A spin glass with local fields on the Cairo pentagonal lattice, repeating every 24 sites

The infinite Cairo pentagonal lattice has sites (0,0), (4,4) of type A and (1,−3), (−3,−1), (3,1), (−1,3) of type B, repeated with periods (8,0) and (0,8), with metric R² = x² + y². Spins σ = ±1 have H = −Σ J σσ′ − Σ η σ, with bonds on the pairs at R² = 8 and those at 10. The couplings have periods (16,0) and (0,16). A cell's sites are a (1,−3), b (9,−3), c (−3,−1), d (5,−1), e (0,0), f (8,0), g (3,1), h (11,1), i (−1,3), j (7,3), k (4,4), l (12,4), m (1,5), n (9,5), o (−3,7), p (5,7), q (0,8), r (8,8), s (3,9), t (11,9), u (−1,11), v (7,11), w (4,12), x (12,12). Two letters name a bond, which may cross into the next cell. Unless listed, J = 1 and η = 0.

Sample 1: J = −1 on bv, bx, km, kp, nr, oq; η = −1 on g; η = 1 on e, v; η = −2 on b; η = 2 on k, s, x.
Sample 2: J = −1 on dg, gk, ln, rv; η = −1 on d, i, j, l; η = 1 on x; η = −2 on c, p, w; η = 2 on g, u.
Sample 3: J = −1 on ae, fh, jk, ln; η = −1 on a, e, j, w; η = 1 on i, l, o, v; η = −2 on n, s, x; η = 2 on q.
Sample 4: J = −1 on au, jk, lo, ot, pr, vw; η = −1 on c, e, h, i; η = 1 on k, l, u, v; η = −2 on r, w; η = 2 on j.

Bound each sample's ground-state energy per cell, E₀, over all configurations of the infinite lattice.

Per cell, E = −S + 2W, where S is the sum of the strengths |J| and |η|, and W is that sum over the broken (positive) terms. A loop with a negative product of J, or a path [a…b] with a negative product of J and its two end fields, must break one of these terms. If such loops and paths are weighted so that those through each term add to at most its strength, their total weight is at most W. Those tried here repeat no letter, paths have at most 6 terms, and loops must close in the infinite lattice.

Sample 1 has S = 51. Its shortest candidates have 3 terms ([eg], [gk]), and the best weights give W ≥ 1. Breaking g in every cell (a single letter is a field) would pay for these, but gives [kps] no break. Allowing up to 4, 5, 6 terms (3, 16, 38 candidates) gives 2, 11/2, 6.
The certificate puts weight 1 on [kps], bfhcx, egkmi, oquxt, [gdws], [kjnrv]. So E₀ ≥ −51 + 2·6 = −39.
Setting σ = −1 only on b breaks bf, km, kp, nr, oq, g, so W = 6 and E₀ = −39. The shortest loops and paths proved 17% of W. A ground state can break terms with spare strength only at zero density, and here these are ae, au, aw, bv, ce, df, fj, hl, il, ln, lo, mq, pr, qs, rt, vw, b, e, x.

Sample 2 has S = 55. Its shortest candidate has 3 terms ([cx]), and the best weights give W ≥ 1. Breaking cx in every cell would pay for it, but gives [ceg] no break. Allowing up to 4, 5 terms (6, 34 candidates) gives 4, 6.
The certificate puts weight 1 on [cx], [ceg], [jnl], [uaw], [imqu], [prvw]. So E₀ ≥ −55 + 2·6 = −43.
Setting σ = +1 only on g breaks eg, ln, rv, u, x, so W = 6 and E₀ = −43. The shortest loops and paths proved 17% of W.

Sample 3 has S = 56. Its shortest candidates have 3 terms ([ae], [ei], [qs], [vw]), and the best weights give W ≥ 3. Breaking qs, vw, e in every cell would pay for these, but gives [auq] no break. Allowing up to 4, 5 terms (15, 47 candidates) gives 5, 8.
The certificate puts weight 1 on [ei], [qs], [vw], [auq], [otx], aegdw, bfhcx, jkprn. So E₀ ≥ −56 + 2·8 = −40.
Setting σ = +1 only on c, e, g, h, i, k, l, m, o, q breaks cx, dg, kp, ot, qs, qu, e, v, so W = 8 and E₀ = −40. The shortest loops and paths proved 38% of W. Strength is spare on bv, ce, df, fj, gk, hl, il, im, km, ln, lo, mq, oq, ps, rt, rv, sw, ux, j, l, n, s, x.

Sample 4 has S = 54. Its shortest candidates have 3 terms ([hl], [il], [jk], [rv]), and the best weights give W ≥ 3. Breaking jk, rv, l in every cell would pay for these, but gives [cxu] no break. Allowing up to 4, 5 terms (13, 43 candidates) gives 6, 9.
The certificate puts weight 1 on [rv], [chl], [egk], [hfj], [jnr], aecxu, bfdwv, iloqm, [uqsw]. So E₀ ≥ −54 + 2·9 = −36.
Setting σ = +1 only on k, m, o, p, q, s, u, v breaks bv, gk, im, rv, sw, ux, j, l, so W = 9 and E₀ = −36. The shortest loops and paths proved 33% of W. Strength is spare on aw, bx, dg, ei, jk, km, kp, ln, ot, pr, ps, rt, tx, i, w.

All this took 2 s.